Is there a gap in the truncated ν = 1/3 Haldane pseudopotential on a thin cylinder?

Spinless fermions fill an infinite row of Landau orbitals, at any filling, with H = Σ(nᵢnᵢ₊₂ + κqᵢ†qᵢ), qᵢ = cᵢ₊₁cᵢ₊₂ − λcᵢcᵢ₊₃, κ = 2 and λ = 1/4. Each nᵢnᵢ₊₂ is shared equally by the two four-site terms that contain it. In occupation numbers H = Σhᵢ, where hᵢ acts on 4 consecutive sites as (17/8)P₁ + (1/2)P₂ + (5/2)P₃ + (5/8)P₄ + (25/8)P₅, with orthogonal projectors on
P₁: 4|0110⟩ − |1001⟩
P₂: the span of |0101⟩, |1010⟩
P₃: the span of |0111⟩, |1110⟩
P₄: the span of |1011⟩, |1101⟩
P₅: |1111⟩
Bound Δ, the infimum of the positive spectrum over all finite defects and domain walls between zero-energy states.

All bounds are rounded outwards (lower ones down, upper ones up). The percentage width comes from the printed bounds, as does the percentage after “at least”, which is rounded down.

The moves conserve the count N(1). Up to period 3, the repeating pattern on which no term acts is 0.

Upper bounds. H maps a finite defect in such patterns only to other shapes and positions of it, and any positive level among these is at least Δ. A search of hundreds of defects for low levels gave these examples:
- …000 11 000… and …000 1001 000… form a closed class, which stays in place. On it 8H = [[16,−4], [−4,1]]. Here there is 1 zero mode, and the next level is 17/8.
- …000 1011 000…, …000 11001 000… and …000 100101 000… form a closed class, which stays in place. On it 8H = [[25,−4,0], [−4,17,−4], [0,−4,9]]. Here the lowest level is (17 − 4√6)/8 ≤ 0.9003.
- …000 1100011 000…, …000 10010011 000…, …000 11001001 000…, …000 10001101 000…, …000 10110001 000… and …000 100101001 000… form a closed class, which stays in place. On it 8H = [[32,−4,−4,0,0,0], [−4,18,0,−4,0,−4], [−4,0,18,0,−4,−4], [0,−4,0,25,0,0], [0,0,−4,0,25,0], [0,−4,−4,0,0,10]]. Here the lowest level is at most 0.820399, a root of 128x⁴ − 1360x³ + 4992x² − 7261x + 3290.

On 5 sites, h₁+h₂ splits the strings on which it acts into connected classes:
00101 (and 1 more with this spectrum): 1/2
00110 01001 (and 1 more with this spectrum): [[16,−4], [−4,1]]/8, eigenvalues 0, 17/8
00111 (and 1 more with this spectrum): 5/2
01010 (and 1 more with this spectrum): 1
01011 (and 1 more with this spectrum): 9/8
01101 10011 (and 1 more with this spectrum): [[21,−4], [−4,1]]/8, characteristic polynomial 64x² − 176x + 5, eigenvalues (11 − 2√29)/8, (11 + 2√29)/8
01110: 5
01111 (and 1 more with this spectrum): 45/8
10111 (and 1 more with this spectrum): 25/8
11011: 5/4
11111: 25/4

On 7 sites, h₁+h₂+h₃+h₄ has these lowest classes:
0000101 (and 3 more with this spectrum): 1/2
0001010 (and 2 more with this spectrum): 1
0001011 (and 1 more with this spectrum): 9/8
0001101 0010011 (and 1 more with this spectrum): [[21,−4], [−4,1]]/8, characteristic polynomial 64x² − 176x + 5, eigenvalues (11 − 2√29)/8, (11 + 2√29)/8
0010101 (and 1 more with this spectrum): 3/2
0010110 0011001 0100101 (and 1 more with this spectrum): [[25,−4,0], [−4,17,−4], [0,−4,5]]/8, characteristic polynomial 512x³ − 3008x² + 4824x − 1645, eigenvalues 0.465, 2.06, 3.35
0011010 0100110 0101001 (and 1 more with this spectrum): [[25,−4,0], [−4,17,−4], [0,−4,9]]/8, characteristic polynomial (8x − 17)(64x² − 272x + 193), eigenvalues (17 − 4√6)/8, 17/8, (17 + 4√6)/8
0101101 0110011 1001011 (and 1 more with this spectrum): [[30,−4,0], [−4,17,−4], [0,−4,10]]/8, characteristic polynomial 128x³ − 912x² + 1896x − 1115, eigenvalues 1.01, 2.22, 3.90
0110101 1001101 1010011 (and 1 more with this spectrum): [[29,−4,0], [−4,22,−4], [0,−4,5]]/8, characteristic polynomial (8x − 21)(32x² − 140x + 63), eigenvalues (35 − √721)/16, 21/8, (35 + √721)/16

A short certificate, checked exactly, is M = 0.35{h₁,h₂} + 0.31{h₂,h₃} + 0.34{h₃,h₄} + 0.5{h₁,h₃} + 0.5{h₂,h₄} + {h₁,h₄} + ΣᵢΣ_P aᵢ(P) g(P) Pᵢ ≥ 0, where h = Σg(P) P:
projector | g | a₁, a₂, a₃, a₄ | g − Σa
P₁ | 17/8 | 0.55, 0.22, 0.22, 0.53 | 0.605
P₂ | 1/2 | 0.1, −0.15, −0.15, 0.1 | 0.6
P₃ | 5/2 | 1.4, −0.5, −0.5, 1.5 | 0.6
P₄ | 5/8 | 0.7, −0.7, −0.7, 0.72 | 0.605
P₅ | 25/8 | 3.6, −2.4, −2.4, 3.72 | 0.605
The anticommutators have total weight 1 at each distance up to 3, as in H², and farther terms commute and have products ≥ 0. So the translates of M add up to at most H² − 0.6H, and Δ ≥ 0.6. On the tightest classes of connected states on which a term acts, M is
0000101 (and 3 more with this spectrum): 1/20
0001010: 29/200
0001101 0010011: [[1392,−173], [−173,22]]/800, eigenvalues 0.000615, 1.77
0010100: 1/200
0010110 0011001 0100101: [[2073,−797,100], [−797,605,−213], [100,−213,112]]/800, eigenvalues 0.00465, 0.438, 3.05
0011010 0100110 0101001: [[3264,−1331,200], [−1331,2140,−1074], [200,−1074,646]]/1600, eigenvalues 0.00749, 1.08, 2.70
0101000: 3/20
0101100 0110010 1001010: [[3274,−1331,200], [−1331,2204,−1090], [200,−1090,642]]/1600, eigenvalues 0.00797, 1.10, 2.72
0101101 0110011 1001011: [[6979,−1501,200], [−1501,2204,−1190], [200,−1190,1400]]/1600, eigenvalues 0.287, 1.67, 4.66
0110100 1001100 1010010: [[4250,−1615,200], [−1615,1214,−426], [200,−426,224]]/1600, eigenvalues 0.00478, 0.441, 3.11
0110101 1001101 1010011: [[8302,−2515,200], [−2515,3544,−596], [200,−596,224]]/1600, eigenvalues 0.0698, 1.60, 5.88
1010110 1011001 1100101: [[8206,−2494,200], [−2494,3560,−601], [200,−601,224]]/1600, eigenvalues 0.0691, 1.61, 5.82
1011000 1100100: [[2804,−351], [−351,44]]/1600, eigenvalues 0.0000384, 1.78
1011010 1100110 1101001: [[6989,−1506,200], [−1506,2140,−1174], [200,−1174,1386]]/1600, eigenvalues 0.275, 1.63, 4.66

Lower bounds. Let εₘ be the least nonzero level of m consecutive terms with open ends. Terms more than 3 apart commute, so their products are ≥ 0, and ‖h‖ ≤ 25/8. Squaring the block and adding its translates, as Knabe did, then gives Δ ≥ (mεₘ − 3² × 25/8)/(m − 3), which no length below makes positive. More flexibly, a semidefinite program makes Σᵢⱼhᵢhⱼ/(m − |i − j|) − γΣhᵢ/m + Y⊗1 − 1⊗Y ≥ 0 on the block, where Y acts on the excited states of m − 1 terms, within each class of strings that they connect. Over all translates Y cancels and only distant products are missing, so H² ≥ γH and Δ ≥ γ.
m | largest matrix | εₘ ≥ | in the class of | unknowns in Y | γ | seconds
4 | 3 | 0.0287 | 0001101 | 58 | 0.669 | 0.3
5 | 6 | 0.0270 | 01100011 | 138 | 0.798 | 0.8
6 | 6 | 0.0270 | 001100011 | 327 | 0.8151 | 2
7 | 10 | 0.0270 | 0001100011 | 760 | 0.8182 | 5
8 | 10 | 0.0270 | 00001100011 | 1756 | 0.820398 | 12
9 | 20 | 0.0270 | 000001100011 | – | not run | 2

What mattered at m = 8. Each version of that inequality is limited by a worst block state (uncertified), whose products at distance 0, 1, … add up to about the best γ, in units of its energy. With Y = 0 it has 38, 12, ≈0, <1, <1, ≈0, 12, 38% of its energy on successive terms (averaged over degenerate states), whereas Y forces equal shares.
version | % of its energy in the leading parts of h | products by distance | γ
Y = 0 | P₄: 75, P₁: 25 | 1.001, −1.103, ≈0, −0.009, ≈0, ≈0, ≈0, ≈0 | none
no products beyond distance 3 | P₂: 83, P₁: 15, P₄: 2 | 0.756, 0.419, −0.234, −0.240 | 0.700
full | P₂: 87, P₁: 12, P₄: 1 | 0.689, 0.438, −0.152, −0.156, ≈0, 0.002, ≈0, ≈0 | 0.820398

So 0.820398 ≤ Δ ≤ 0.820399, a width of under 0.001% of the upper bound. The level ε₉ ≤ 0.0271, with 39, 11, ≈0, ≈0, <1, ≈0, ≈0, 11, 39% of its energy on successive terms (averaged over its degenerate states), lies at least 96% below Δ: the ends put it inside the bulk gap.